Jaynes–Cummings–Hubbard model on the striped square lattice at filling 1

Each site of the infinite striped square lattice (rows of A sites alternate with rows of B sites) holds any number of photons a, and one two-level atom with lowering operator σ, so that n = a†a + σ†σ counts excitations. An A site (1/2 of all) has 2 AA bonds and 2 AB bonds, and a B site has 2 AB bonds and 2 BB bonds.
H = −Σ_AA K_ij − ¼ Σ_AB K_ij − Σ_BB K_ij + Σ u_i, with K_ij = a_i†a_j + h.c. and u = −6σ†σ − 6(a†σ + σ†a), to which B sites add n.
Bound e, the lowest energy per site at mean density ⟨n⟩ = 1.

Bounds and percentage ranges are rounded outwards (lower ends down, upper ends up), and the tail's coefficients down. Gaps and other percentages come from the printed numbers.

Anderson's bound writes H as a sum of overlapping cluster Hamiltonians h, each at least its lowest level. A chemical potential handles the density: replacing u by v = u + 5.4n shifts e by 5.4. Each h conserves N = Σ n, so small N can be diagonalized (levels at or near the minimum are rounded down, to certified floors). For the tail of large N, h is bounded by a sum of one-site floors, since ±K_ij ≤ n_i + n_j, and a tangent to the lower polariton, −3 − √(9 + 36n), gives u ≥ −625/76 − (36/19)n before the shift on B.
An AA bond has h = −K₁₂ + 0.4(v₁ + v₂). On |σ, σ⟩, |a, σ⟩, |a, a⟩, |aσ, 0⟩, |a², 0⟩ (symmetrized) it is [−0.48, −2.4√2, 0, 0, 0; −2.4√2, 1.92, −2.4√2, −1, 0; 0, −2.4√2, 4.32, 0, −2; 0, −1, 0, 1.92, −2.4√2; 0, 0, −2, −2.4√2, 4.32]. For N = 0…7 the lowest levels are 0, −2.04, −3.6829, −3.659, −3.436, −3.094, −2.67, −2.185. For whole n the floor is (191/475)n − 125/38 ≥ 0.39n − 125/38 on each end, so h ≥ 0.39N − 125/19, which is at least −3.459 from N = 8 on.
An AB bond, from A to B, has h = −¼K₁₂ + 0.1v₁ + 0.1v₂. For N = 0…5 the lowest levels are 0, −0.476, −0.8217, −0.77, −0.668, −0.537, and none is below −0.386 from there to N = 8. For whole n the floor is 0.10052n − 125/152 ≥ 0.1n − 125/152 on A and 0.20052n − 125/152 ≥ 0.1n − 125/152 on B, so h ≥ 0.1N − 125/76, which is at least −0.7448 from N = 9 on.
A BB bond has h = −K₁₂ + 0.4(v₁ + v₂). For N = 0…4 the lowest levels are 0, −1.64, −2.8829, −2.459, −1.836. For whole n the floor is (381/475)n − 125/38 ≥ 0.79n − 125/38 on each end, so h ≥ 0.79N − 125/19, which is at least −2.629 from N = 5 on.
So e ≥ −5.4 + 1/2 × (−3.6829) − 0.8217 + 1/2 × (−2.8829) ≥ −9.505.

Trial states bound e from above. The best Gutzwiller product of one-site states that was found has P(n = 1) > 0.999 with |⟨a⟩| = 0.01 and |⟨σ⟩| < 0.01 on A, and P(n = 1) > 0.999 with |⟨a⟩| = 0.01 and |⟨σ⟩| < 0.01 on B. From its unrounded amplitudes, on-site energy −9.208 and hopping −0.0001 give e ≤ −9.208. Products of clusters of 2 sites, holding 1/2 of the AA bonds and 1/2 of the BB bonds, give −9.255. Those of 4 sites, holding 3/4 of the AA bonds and 3/4 of the BB bonds, give −9.281. A pair gas starts from n = 1 everywhere, each site in its lowest state, with energy −9.208. Exciting a bond to the normalized first-order correction to its two sites costs Δ = 7.433, 7.167 and 7.433, with matrix element τ = 0.8378, 0.2076 and 0.8378 on AA, AB and BB bonds. Let ψ be the square root of a distribution that excites disjoint bonds with weight y² each, y = 0.11, 0.028 and 0.11. As ψ ≥ 0 and no off-diagonal element of H is positive, other hops can be dropped, and a bond that is excited with probability w adds at most w(Δ − 2τ/y). The monomer–dimer recursion gives w ≥ 0.01164, 0.0007461 and 0.01164. With 1/2, 1 and 1/2 bonds per site that adds at most −0.096, so e ≤ −9.304.

In the table, a cluster's bonds first have equal weights within a class, each with its share of its ends. Then each u, n and bond gets its own weight. The chemical potential is optimized for every entry. Sectors up to the listed N are certified one by one, on symmetric states, which hold the lowest level by Perron–Frobenius. Gaps from the reweighted bounds to −9.304 are relative to T = 0.188, the size of the retained hopping energy in the pair gas.
clusters | sites | N ≤ | states in the largest sector | e ≥ (equal) | e ≥ (reweighted) | gap | seconds
bonds | 2, 2, 2 | 18 | 72 | −9.505 | −9.504 | 106% | 0.4
4-rings | 4 | 18 | 7842 | −9.420 | −9.420 | 62% | 1

At the optimum the 4-site cluster has N = 4. Thus −9.420 ≤ e ≤ −9.304, and the Gutzwiller bound is too high by 51% to 113% of T.

With the hopping scaled by s, using reweighted bonds:
s | e ≥ | Gutzwiller e ≤
1/4 | −9.227 | −9.208
1/2 | −9.283 | −9.208
3/4 | −9.375 | −9.208
5/4 | −9.670 | −9.249
3/2 | −9.871 | −9.404
2 | −10.374 | −9.919
As e is concave in s, the true hopping energy at s = 1 is at least (−10.374 + 9.304)/1 = −1.07 and at most (−9.304 + 9.227)/0.75 < −0.102.